Ising chain, with J₁, J₂, J₃, J₄, K and h

An infinite chain has spins σ = ±1. The energy is the sum over i of w = J₁σᵢ₋₁σᵢ + J₂σᵢ₋₂σᵢ + J₃σᵢ₋₃σᵢ + J₄σᵢ₋₄σᵢ + Kσᵢ₋₃σᵢ₋₂σᵢ₋₁σᵢ − hσᵢ. Bound the least energy per site, E₀, over all sequences, for (J₁, J₂, J₃, J₄, K, h) = (1, 1, 3, 1, 2, 2), (2, 2, −1, −1, −1, 4) and (2, 1, −1, 1, −1, 1).

A sequence is a walk v → v′ on 16 states, the last four symbols, and w(x) is the cost of appending x. For any function u, u(v′) − u(v) telescopes, so E₀ ≥ min [w + u(v′) − u(v)] over all steps. Any cycle's mean cost is an upper bound, and the best u reaches the minimum mean cycle.

For (1, 1, 3, 1, 2, 2), no step is cheaper than appending + to −−−−, so E₀ ≥ −1 − 1 − 3 − 1 − 2 − 2 = −10. Howard's policy iteration chooses one step p from each state, at first the cheapest. It keeps the best cycle, reroutes the states that miss it, and solves u(v) = w − (cycle mean) + u(v′) along p. The next round takes the steps of least w + u(v′). The table gives each round's p, after rerouting, and its u.

v | w(+) | w(−) | p₁ | u₁ | p₂ | u₂
++++ | 6 | −6 | − | −4 | − | −2
+++− | 0 | 0 | + | 0 | − | 0
++−+ | 0 | 0 | + | −2 | + | 4
++−− | 2 | −2 | − | −14 | − | −4
+−++ | −4 | 4 | + | −4 | + | 0
+−+− | −2 | 2 | + | −4 | + | 4
+−−+ | −2 | 2 | + | −6 | + | 0
+−−− | −8 | 8 | + | −14 | + | −6
−+++ | 4 | −4 | − | −2 | − | 0
−++− | −2 | 2 | + | −2 | − | 2
−+−+ | −2 | 2 | + | −4 | + | 2
−+−− | 0 | 0 | + | −4 | − | −2
−−++ | −6 | 6 | + | −6 | + | −2
−−+− | −4 | 4 | + | −6 | + | 2
−−−+ | −4 | 4 | + | −8 | + | −2
−−−− | −10 | 10 | + | −16 | + | −8

Gaps are relative to the full range of the energy per site, from the minimum to the maximum mean cycle, 14.
Round 1: repeating (+++−) gives E₀ ≤ −2. The worst step, +++− → ++−−, gives E₀ ≥ −14, a gap of 86%.
Round 2: repeating (−−+++−) gives E₀ ≤ −4. Take u = u₂. Then no excess Δ = w + u(v′) − u(v) + 4 is negative:

v | u | Δ(+) | Δ(−)
++++ | −2 | 10 | 0
+++− | 0 | 8 | 0
++−+ | 4 | 0 | 4
++−− | −4 | 10 | 0
+−++ | 0 | 0 | 10
+−+− | 4 | 0 | 0
+−−+ | 0 | 0 | 8
+−−− | −6 | 0 | 10
−+++ | 0 | 6 | 0
−++− | 2 | 4 | 0
−+−+ | 2 | 0 | 8
−+−− | −2 | 6 | 0
−−++ | −2 | 0 | 14
−−+− | 2 | 0 | 4
−−−+ | −2 | 0 | 12
−−−− | −8 | 0 | 14

Δ vanishes along +−−− → −−−+ → −−++ → −+++ → +++− → ++−− → +−−−, which repeats (+++−−−), so E₀ = (J₁ − J₂ − 3J₃ − J₄ − K)/3 = −4. No other cycle ties. A cheapest fault, …(+++−−−) ++++−−− (+++−−−)…, pays 6 on −+++ → ++++. Now vary h ≥ 0 alone. As E₀ is concave, certificates at the crossings and limits (not shown) prove the whole table.

a ground state | E₀ | range
(+++−−−) | −4 | 0 ≤ h ≤ 6
(+++−) | (−2 − h)/2 | 6 ≤ h ≤ 10
(++++−) | −3h/5 | 10 ≤ h ≤ 20
(+) | 8 − h | h ≥ 20

For (2, 2, −1, −1, −1, 4), no step is cheaper than appending + to ++−−, so E₀ ≥ −2 − 2 − 1 − 1 − 1 − 4 = −11.

v | w(+) | w(−) | p₁ | u₁ | p₂ | u₂ | p₃ | u₃
++++ | −3 | 3 | + | 0 | − | 16 | − | 15
+++− | −5 | 5 | + | 2 | − | 9 | + | 8
++−+ | −5 | 5 | + | 4 | + | 9 | + | 9
++−− | −11 | 11 | + | −6 | + | 0 | + | 0
+−++ | 1 | −1 | + | 6 | − | 10 | − | 10
+−+− | −5 | 5 | + | 4 | + | 10 | + | 10
+−−+ | −5 | 5 | + | 2 | + | 7 | + | 7
+−−− | −7 | 7 | + | 0 | + | 6 | + | 6
−+++ | −1 | 1 | + | 2 | − | 14 | − | 13
−++− | −3 | 3 | + | 4 | − | 7 | − | 7
−+−+ | −3 | 3 | + | 6 | + | 11 | + | 11
−+−− | −9 | 9 | + | −4 | + | 2 | + | 2
−−++ | 3 | −3 | − | 4 | − | 8 | − | 8
−−+− | −3 | 3 | + | 6 | − | 9 | − | 9
−−−+ | −3 | 3 | + | 4 | + | 9 | + | 9
−−−− | −5 | 5 | + | 2 | + | 8 | + | 8

Gaps are relative to the full range, 9.
Round 1: repeating (+) gives E₀ ≤ −3. A worst step, −++− → ++−−, gives E₀ ≥ 3 − 6 − 4 = −7, a gap of 44%.
Round 2: repeating (++−−) gives E₀ ≤ −4. The worst step, +++− → ++−+, gives E₀ ≥ −5 + 9 − 9 = −5, a gap of 11%.
Round 3: repeating (++−−) gives E₀ ≤ −4. Take u = u₃. Then no excess Δ = w + u(v′) − u(v) + 4 is negative:

v | u | Δ(+) | Δ(−)
++++ | 15 | 1 | 0
+++− | 8 | 0 | 1
++−+ | 9 | 0 | 10
++−− | 0 | 0 | 21
+−++ | 10 | 8 | 0
+−+− | 10 | 0 | 1
+−−+ | 7 | 0 | 11
+−−− | 6 | 0 | 13
−+++ | 13 | 5 | 0
−++− | 7 | 3 | 0
−+−+ | 11 | 0 | 6
−+−− | 2 | 0 | 17
−−++ | 8 | 12 | 0
−−+− | 9 | 3 | 0
−−−+ | 9 | 0 | 7
−−−− | 8 | 0 | 9

Δ vanishes along ++−− → +−−+ → −−++ → −++− → ++−−, which repeats (++−−), so E₀ = J₄ + K − J₂ = −4. No other cycle ties. A cheapest fault, …(++−−) ++−++−− (++−−)…, pays 3 on −++− → ++−+. Now vary J₄ alone.

a ground state | E₀ | range
(++−−) | J₄ − 3 | J₄ ≤ −1/4
(++−) | (−10 − J₄)/3 | −1/4 ≤ J₄ ≤ 11/4
(++−+−−+−) | (−3 − 2J₄)/2 | J₄ ≥ 11/4

For (2, 1, −1, 1, −1, 1), no step is cheaper than appending + to −+−−, so E₀ ≥ −2 − 1 − 1 − 1 − 1 − 1 = −7.

v | w(+) | w(−) | p₁ | u₁ | p₂ | u₂ | p₃ | u₃
++++ | 1 | −1 | − | 12/5 | − | 2/3 | − | 2
+++− | −1 | 1 | + | 6/5 | − | −2/3 | − | 1/2
++−+ | 1 | −1 | − | 0 | + | 0 | − | 0
++−− | −5 | 5 | + | −24/5 | + | −4 | + | −3
+−++ | 5 | −5 | − | −18/5 | − | −10/3 | − | −3
+−+− | −1 | 1 | + | −6/5 | − | −8/3 | − | −3/2
+−−+ | 1 | −1 | − | −2 | − | −4/3 | − | −1/2
+−−− | −1 | 1 | + | 4/5 | + | 4/3 | + | 2
−+++ | −1 | 1 | + | 18/5 | + | 2 | + | 7/2
−++− | −3 | 3 | + | −4/5 | + | −2/3 | + | −1/2
−+−+ | −1 | 1 | + | −12/5 | + | −2 | + | −3/2
−+−− | −7 | 7 | + | −34/5 | + | −6 | + | −5
−−++ | 3 | −3 | − | −8/5 | − | −4/3 | − | −1
−−+− | −3 | 3 | + | −16/5 | + | −8/3 | + | −2
−−−+ | −1 | 1 | + | −2/5 | + | 0 | + | 1/2
−−−− | −3 | 3 | + | −6/5 | + | −2/3 | + | 0

Gaps are relative to the full range, 11/2.
Round 1: repeating (−++−+) gives E₀ ≤ −11/5. The worst step, +++− → ++−−, gives E₀ ≥ 1 − 24/5 − 6/5 = −5, a gap of 51%.
Round 2: repeating (+−+) gives E₀ ≤ −7/3. The worst step, ++−+ → +−+−, gives E₀ ≥ −1 − 8/3 = −11/3, a gap of 24%.
Round 3: repeating (−−+−++−+) gives E₀ ≤ −5/2. Take u = u₃. Then no excess Δ = w + u(v′) − u(v) + 5/2 is negative:

v | u | Δ(+) | Δ(−)
++++ | 2 | 7/2 | 0
+++− | 1/2 | 1 | 0
++−+ | 0 | 1/2 | 0
++−− | −3 | 0 | 25/2
+−++ | −3 | 14 | 0
+−+− | −3/2 | 3/2 | 0
+−−+ | −1/2 | 3 | 0
+−−− | 2 | 0 | 3/2
−+++ | 7/2 | 0 | 1/2
−++− | −1/2 | 0 | 3
−+−+ | −3/2 | 0 | 7/2
−+−− | −5 | 0 | 33/2
−−++ | −1 | 10 | 0
−−+− | −2 | 0 | 5/2
−−−+ | 1/2 | 0 | 1
−−−− | 0 | 0 | 11/2

Δ vanishes along −−+− → −+−+ → +−++ → −++− → ++−+ → +−+− → −+−− → +−−+ → −−+−, which repeats (++−+−−+−), so E₀ = (J₃ − J₁ − 2J₄)/2 = −5/2. No other cycle ties. A cheapest fault, …(++−+−−+−) ++−++−+−−+− (++−+−−+−)…, pays 1/2 on ++−+ → +−++. Now vary J₂ alone.

a ground state | E₀ | range
(+−) | J₂ − 1 | J₂ ≤ −7/4
(++−+−) | (J₂ − 12)/5 | −7/4 ≤ J₂ ≤ −1/2
(++−+−−+−) | −5/2 | −1/2 ≤ J₂ ≤ 3/2
(++−) | (−6 − J₂)/3 | 3/2 ≤ J₂ ≤ 3
(++−−) | −J₂ | J₂ ≥ 3